Self-gravitating matter in 3D: 4 spin-polarized fermions

In the 3D continuum, with ħ = G = m = 1, 4 spin-polarized fermions have H = Σ pᵢ²/2 − Σ 1/rᵢⱼ, with 6 pairs. Bound the lowest energy E at zero total momentum.

Final and intermediate bounds are rounded outwards (lower ones down, upper ones up). Gaps come from the printed bounds.

1. Pairs. Since Σ pᵢ² = Σ (pᵢ − pⱼ)²/4, H is 1/2 of a sum over pairs of −∇² − 2/r, whose lowest even and odd levels are −1 and −1/4. Ignoring the Pauli principle, E ≥ −3.
But all pairs are odd in space, and E ≥ −(1/2)(6·(1/4)) = −0.75.

2. Each particle as a nucleus. Following Lévy-Leblond, H = Σᵢ Σⱼ (pⱼ²/6 − 1/(2rᵢⱼ)) over j ≠ i. For each i the other 3 are independent fermions with levels −3/(8n²), where n = 1, 2, 3, … has 1, 4, 9, … orbitals.
For four choices of i they fill the shells as 1, 2, and Σ 1/n² = 1 + 2/4 = 3/2.
So E ≥ −(3/8)·(4·(3/2)) = −2.25.

3. A determinant. Fill the unit oscillator's orbitals, labelled by Cartesian quanta: (0,0,0) (1,0,0) (0,1,0) (0,0,1) for all spins parallel. The pair distribution follows from the form factors ⟨a|e^(ik·r)|b⟩, quoted without e^(−x/2), where x = k²/2. Each mode contributes the Laguerre polynomial Lₙ(y) on the diagonal, and the squared modulus (m!/n!)y^(n−m)[Lₘ^(n−m)(y)]² between m < n quanta, with y half the square of that component of k. The squared form factors between different orbitals average to x/3 for (0,0,0)(1,0,0), (0,0,0)(0,1,0), (0,0,0)(0,0,1); x²/15 for (1,0,0)(0,1,0), (1,0,0)(0,0,1), (0,1,0)(0,0,1).
Averaged over directions, the square of the diagonal form factors' sum is 16 − 8x + x².
Exchange removes the sum of all squared moduli, 4 + x².
Halving the rest, Σ⟨e^(ik·rᵢⱼ)⟩ = (6 − 4x)e^(−x). By Fourier transformation, xʲe^(−x) adds to ⟨rˢ⟩ the Gaussian's value times (−s/2)(1 − s/2)…(j − 1 − s/2).
In Σ⟨1/rᵢⱼ⟩ the powers of x count as 1, 1/2 times √(2/π), which gives (6 − 2)·√(2/π) ≥ 3.1915.
No particle can lose a quantum, so the centre of mass is in its ground state, and the relative motion has the oscillator energy 3 + 9/2 = 15/2, half of it kinetic.
The best dilation gives E ≤ −3.1915²/15 ≤ −0.679. Jensen's inequality with Σ⟨rᵢⱼ²⟩ = 30 would have given only −6³/(30·15) = −0.48.

Result: −0.75 ≤ E ≤ −0.679. Relative to the trial state's total binding, 0.679, the gaps are 342% (pairs), 10.5% (even and odd pairs) and 231% (Lévy-Leblond). As bosons in one Gaussian, the 4 would reach −(6·√(2/π))²/9 ≤ −2.546, so the Pauli principle costs at least 1.796.

Second case. With ħ = G = m = 1, 4 fermions (3 up, 1 down) have H = Σ pᵢ²/2 − Σ 1/rᵢⱼ, with 6 pairs.

1. Pairs. Since Σ pᵢ² = Σ (pᵢ − pⱼ)²/4, H is 1/2 of a sum over pairs of −∇² − 2/r, whose lowest even and odd levels are −1 and −1/4. Ignoring the Pauli principle, E ≥ −3.
The swaps of internal states sum to at least the total content (column − row) of the Young diagram with rows 3, 1, which is 3 − 1 = 2. So on average at least 4 pairs are odd in space, and E ≥ −(1/2)(2 + 4·(1/4)) = −1.5.

2. Each particle as a nucleus. Following Lévy-Leblond, H = Σᵢ Σⱼ (pⱼ²/6 − 1/(2rᵢⱼ)) over j ≠ i. For each i the other 3 are independent fermions with levels −3/(8n²), where n = 1, 2, 3, … has 1, 4, 9, … orbitals.
For three choices of i they fill the shells as 2, 1, and Σ 1/n² = 2 + 1/4 = 9/4.
For one choice of i they fill the shells as 1, 2, and Σ 1/n² = 1 + 2/4 = 3/2.
So E ≥ −(3/8)·(3·(9/4) + 3/2) = −99/32 ≥ −3.094.

3. A determinant. Fill the unit oscillator's orbitals, labelled by Cartesian quanta: (0,0,0) (1,0,0) (0,1,0) for spin up; (0,0,0) for spin down. The squared form factors between different orbitals average to x/3 for (0,0,0)(1,0,0), (0,0,0)(0,1,0); x²/15 for (1,0,0)(0,1,0).
Averaged over directions, the square of the diagonal form factors' sum is 16 − 16x/3 + 8x²/15.
Exchange removes the sum of all squared moduli, 3 + 8x²/15 (spin up) and 1 (spin down).
Halving the rest, Σ⟨e^(ik·rᵢⱼ)⟩ = (6 − 8x/3)e^(−x).
In Σ⟨1/rᵢⱼ⟩ the powers of x count as 1, 1/2 times √(2/π), which gives (6 − 4/3)·√(2/π) ≥ 3.7234.
No particle can lose a quantum, so the centre of mass is in its ground state, and the relative motion has the oscillator energy 2 + 9/2 = 13/2, half of it kinetic.
The best dilation gives E ≤ −3.7234²/13 ≤ −1.066. Jensen's inequality with Σ⟨rᵢⱼ²⟩ = 26 would have given only −6³/(26·13) ≤ −0.639.

Result: −1.5 ≤ E ≤ −1.066. Relative to the trial state's total binding, 1.066, the gaps are 181% (pairs), 40.7% (even and odd pairs) and 190% (Lévy-Leblond). As bosons in one Gaussian, the 4 would reach −(6·√(2/π))²/9 ≤ −2.546, so the Pauli principle costs at least 1.046.